Free energy of the spin-½ XXZ model on the edge-decorated triangular lattice at T = 12

The infinite edge-decorated triangular lattice has sites A, B, C and D in each cell (x,y). The bonds are A–B, A–B(−1,0), B–C, B–C(1,−1), B–D, B–D(0,−1) and their translates, where a bare letter means cell 0. Each site has Pauli matrices X, Y, Z, and H is the sum of XᵢXⱼ + YᵢYⱼ + 4 ZᵢZⱼ over bonds. Bound f = −T ln tr e^(−H/T) per site.

Bounds are rounded outwards (lower ones down, upper ones up). Gaps and their scale Δ come from the printed numbers, and Δ is rounded up.

Cover the lattice with copies of a tile of N sites. The product of their Gibbs states gives Nf ≤ −T ln tr e^(−H_tile/T) + ⟨cut bonds⟩ (Gibbs–Bogoliubov). For a lower bound, put bonds related by H's symmetries in one class, and divide each coupling in the tile by the share of its class that the tiles keep. H is then the mean of that tiling's symmetric images, and as f is concave in H, Nf is at least the scaled tile's free energy.

The tile 1 = A, 2 = B, 3 = C, 4 = D has these levels, with Sᶻ = ΣZᵢ/2.
Sᶻ = 0: on ↑↑↓↓, ↑↓↑↓, ↑↓↓↑, ↓↑↑↓, ↓↑↓↑, ↓↓↑↑, [−4, 2, 2, 0, 0, 0; 2, −4, 0, 2, 0, 0; 2, 0, −4, 0, 2, 0; 0, 2, 0, −4, 0, 2; 0, 0, 2, 0, −4, 2; 0, 0, 0, 2, 2, −4] gives −8, −6 (×2), −2 (×2), 0
Sᶻ = ±1: on ↑↑↑↓, ↑↑↓↑, ↑↓↑↑, ↓↑↑↑, [4, 0, 2, 0; 0, 4, 2, 0; 2, 2, −12, 2; 0, 0, 2, 4] gives −4 − 2√19, 4 (×2), −4 + 2√19
Sᶻ = ±2: 12
The trace is 2e^(1.06) + e^(2/3) + 2e^(1/2) + 2e^(1/6) + 1 + … ≈ 19.331, and the cut bonds average zero, so f ≤ −8.8851. Scaling 1–2, 2–3, 2–4 by 2 makes the trace 2e^(2.12) + e^(4/3) + 2e^(1) + 2e^(1/3) + 1 + … ≈ 32.913, so f ≥ −10.4817.

These are the bounds from the most compact tiles found, with times that leave out that search.
N | bonds kept | f ≥ | f ≤ | time
4 | 3 of 6 | −10.4817 | −8.8851 | 0.01 s
8 | 7 of 12 | −10.1870 | −8.9770 | 0.03 s
12 | 12 of 18 | −9.9674 | −9.0682 | 2 s

Now order the sites by y, then x, then letter. Give each a shield, a few earlier sites, and let h be its bonds to earlier sites. By strong subadditivity, f is at least the mean over sites of ⟨h⟩ − T[S(site and shield) − S(shield)]. Each term alone is at least −T ln λmax(R), where R is e^(−h/T) traced over the site.
A has the earlier neighbour B(−1,0), and R = 2.132. Its shield then grows by C(1,−1), D(0,−1), D(−1,0), C(2,−1).
B has the earlier neighbours A, C(1,−1), D(0,−1), and R has eigenvalues 2.132 (×4), 2.240 (×2), 3.163 (×2). Its shield then grows by D(−1,0), C(2,−1).
C has the earlier neighbour B, and R = 2.132. Its shield then grows by D(−1,0), C(−1,0), D(−2,0), C(2,−1).
D has the earlier neighbour B, and R = 2.132. Its shield then grows by C, D(−1,0), C(2,−1), D(1,−1).
So −3 ln(2.132 × 3.163 × 2.132 × 2.132) gives f ≥ −10.27. The Markov entropy decomposition instead minimizes that mean over density matrices that agree wherever their images under H's symmetries overlap, with shields grown to k sites. Its gap to the best tiling's f ≤ −9.0682 is given relative to Δ = 1.16, the most that the best lower bound lets f lie below −T ln 2.
k | unknown averages | f ≥ | gap/Δ | time
1 | 14 | −9.8768 | 70% | 0.1 s
2 | 18 | −9.5922 | 45% | 0.1 s
3 | 53 | −9.5607 | 42% | 0.2 s
4 | 204 | −9.4982 | 37% | 0.5 s
5 | 940 | −9.4744 | 35% | 4 s

These are some uncertified averages in the density matrices that attain those bounds, with a dash where none of them holds the sites.
average | k = 1 | k = 2 | k = 5
⟨XX⟩ on A, B | −0.095 | −0.091 | −0.100
⟨ZZ⟩ on A, B | −0.458 | −0.401 | −0.344
⟨ZZ⟩ on A, C(1,−1) | 0.894 | 0.369 | 0.143
⟨ZZ⟩ on B(−1,0), C(1,−1) | – | −0.897 | −0.161
⟨ZZ⟩ on A, D(0,−1) | 0.894 | 0.272 | 0.133
⟨ZZ⟩ on B, D(−1,0) | – | −0.667 | −0.142

With translations as the only lattice symmetry, k = 4 gives −9.5660. For comparison, the high-temperature series −T ln 2 − (27/2)T⁻¹ − 6T⁻² + (327/4)T⁻³ is no bound. It is set beside the bounds on f here.
T | k = 4 ≥ | tiles ≤ | series
48 | −33.556 | −33.459 | −33.554
24 | −17.210 | −17.014 | −17.203
12 | −9.499 | −9.068 | −9.437
6 | −6.646 | −5.577 | −6.197
3 | −6.227 | −4.441 | −4.218